How much charge puts BHe⁶⁺'s 1sσ level at −200/9?

An electron in ℝ³ has H = −½Δ − λ(5/r_A + 2/r_B) in atomic units, with A and B fixed 0.3 apart. 1sσ is the lowest level with axial angular momentum 0. We enclose the coupling λ at which its energy is −200/9.

Bounds are rounded outwards (lower ones down, upper ones up), and the denominator ⟨P·WP⟩ is rounded down. Gaps come from the printed bounds.

Put ξ = (r_A+r_B)/0.3, η = (r_B−r_A)/0.3 and ψ = e^(−ξ)P(ξ,η). Times 2r_Ar_B, the equation becomes LP = λWP, with W = 2.1ξ + 0.9η ≥ 1.2 and
LP = −(ξ²−1)(P_ξξ − 2P_ξ) − 2ξ(P_ξ − P) − (1−η²)(P_ηη − P) + 2ηP_η.
L is symmetric for the weight e^(−2ξ), under which ξ and η are independent, with ⟨ξ⟩ = 3/2, ⟨ξ²⟩ = 5/2, ⟨ξ³⟩ = 19/4, ⟨ξ⁴⟩ = 21/2, ⟨η²⟩ = 1/3, ⟨η⁴⟩ = 1/5, ⟨η⁶⟩ = 1/7 and ⟨η⁸⟩ = 1/9.

λ is the lowest eigenvalue of this problem, and Temple's bound needs a floor ρ under the second. The values of 1/λ are the eigenvalues of the attraction relative to −½Δ + 200/9. For one charge Z they are (3/20)Z times 1 (once), 1/2, 1/3, …, from hydrogen's levels at m = 0. By Weyl's inequality, the sum's second is at most A's second plus B's first. So 1/λ₂ ≤ (3/4)(1/2) + (3/10)(1), and ρ = 40/27 will do. Adding the two top ones already gives λ ≥ 20/21.

L acts as
L(1) = 1 + 2ξ − η²,
L(η) = 3η + 2ξη − η³,
L(η²) = −2 + 7η² + 2ξη² − η⁴,
L(ξ) = −2 − ξ + 4ξ² − ξη²,
so P = 13 + ξ + 7η + 3η² has LP = 5 + 25ξ + 21η + 4ξ² + 14ξη + 8η² + 5ξη² − 7η³ − 3η⁴ and WP = 27.3ξ + 11.7η + 2.1ξ² + 15.6ξη + 6.3η² + 6.3ξη² + 2.7η³.
Then ⟨P·LP⟩/⟨P·WP⟩ ≈ 986.848/896.805, the mean, is between 1.1004 and 1.1005, so λ ≤ 1.1005. The residual f = LP − 1.1WP is
5 − 5.03ξ + 8.13η + 1.69ξ² − 3.16ξη + 1.07η² − 1.93ξη² − 9.97η³ − 3η⁴.
Averaged over η, f² is about 26.688 − 57.982ξ + 51.924ξ² − 19.176ξ³ + 2.8561ξ⁴, and its exact coefficients give ⟨f²⟩ ≤ 8.43. The variance is at most ⟨f²/W⟩/⟨P·WP⟩, and W ≥ 1.2 puts that under 8.43/(1.2×896.805) ≤ 0.00784. Temple's bound, mean − variance/(ρ − mean), is λ ≥ 1.1004 − 0.00784/(40/27 − 1.1005) ≥ 1.079.

Goerisch's device recovers what W ≥ 1.2 wastes: for any polynomial w, ⟨f²/W⟩ ≤ 2⟨fw⟩ − ⟨Ww²⟩ + ⟨(f−Ww)²⟩/1.2. From 7.03 at w = 0, the best w of degrees (0,1) in ξ and η gives 4.50 (λ ≥ 1.0872), (1,2) gives 3.15 (λ ≥ 1.0911), (1,4) gives 2.32 (λ ≥ 1.0936), (2,6) gives 2.11 (λ ≥ 1.0942) and (4,8) gives 2.06 (λ ≥ 1.0943).

At w = 0, dropping any term but the 13 from 13 + ξ + 7η + 3η² leaves [0.83, 1.16] without 7η, [0.98, 1.11] without 3η² and [1.074, 1.101] without ξ.

Lehmann's method maximizes Temple's bound over all P of given degrees in ξ and η, still with ρ = 40/27. The small w has the same degrees as P, and the large w, which the gap refers to, one more in ξ and two more in η. Each row raises whichever degree turns out to help more.
degrees | λ ≥ (small w) | λ ≥ (large w) | λ ≤ | gap/λ | time
(0,0) | 0.777 | 0.991 | 1.165 | 16% | 1 ms
(0,1) | 0.990 | 1.055 | 1.109 | 4.9% | 2 ms
(0,2) | 1.0793 | 1.0907 | 1.0997 | 0.82% | 3 ms
(1,2) | 1.0913 | 1.0949 | 1.0985 | 0.33% | 7 ms
(1,3) | 1.09685 | 1.09755 | 1.09811 | 0.051% | 10 ms
(2,3) | 1.09764 | 1.09787 | 1.09807 | 0.018% | 20 ms
(2,4) | 1.097928 | 1.097999 | 1.098057 | 0.0053% | 30 ms
(3,4) | 1.098028 | 1.098042 | 1.098054 | 0.0011% | 70 ms
(4,4) | 1.0980445 | 1.0980493 | 1.0980537 | 0.00040% | 0.1 s

By scaling, charges 5 and 2 at the distance 0.3λ have the energy (−200/9)/λ². By the virial theorem, distance times energy falls as they part, so BHe⁶⁺ at 0.3 has 1sσ above (−200/9)/1.098049 ≥ −20.24.